The critical coupling of an exponential well

A particle in three dimensions has H = p² − λv, with ħ = 1, v = q(1 − q) and q = e^(−r). Enclose the coupling λ₁ above which it has a negative level.

Bounds are rounded outwards (lower ones down, upper ones up), and β is rounded up. Gaps and percentages come from the rounded numbers as printed.

The lowest state is an s wave. Let f = rψ, which vanishes at r = 0 and is bounded at zero energy. Let G invert f ↦ −f″; here Gqⁿ = (1 − qⁿ)/n². Then 1/λ₁ is the top eigenvalue of the positive Birman–Schwinger operator K = Gv. The trace of K is ∫rv dr = 3/4, so λ₁ ≥ 4/3 > 1.3333.

For f > 0 and g = Kf, −g″ = vf, so Barta's inequality and the Rayleigh quotient of g give inf f/g ≤ λ₁ ≤ ∫vfg/∫vg². Integrals use ∫qⁿ dr = 1/n.

With f = 1 − q, vf = q − 2q² + q³ and g = (1/18)h, where h = 11 − 18q + 9q² − 2q³.
  (11 − 7q + 2q²)(f/g − 18/11) = 126q/11 − 36q²/11 = q(126/11 − 36q/11) ≥ 0
  ∫vfh = 11 − 20 + 56/3 − 19/2 + 13/5 − 1/3 = 73/30
  ∫vh² = 121 − 517/2 + 306 − 445/2 + 521/5 − 63/2 + 40/7 − 1/2 = 837/35
So λ₁ ≥ 18/11 > 1.6363 and λ₁ ≤ 18·(73/30)/(837/35) = 511/279 < 1.8316.

By the trace, K's other eigenvalues are at most 3/4 − 279/511 ≤ 0.21 = β. This f has ∫vf² = 1 − 3/2 + 1 − 1/4 = 1/4, and Temple's inequality for K gives λ₁ ≥ (∫vfg − β∫vf²)/(∫vg² − β∫vfg) = (73/540 − 0.21·(1/4))/(31/420 − 0.21·(73/540)) = 31255/17169 > 1.8204.

So 1.8204 ≤ λ₁ ≤ 1.8316, a gap of 0.61% of λ₁ itself. Numerically (uncertified) λ₁ ≈ 1.82840. On the same scale the lower bounds 1.3333, 1.6363 and 1.8204 miss it by 27%, 11% and 0.44%, and the upper by 0.18%.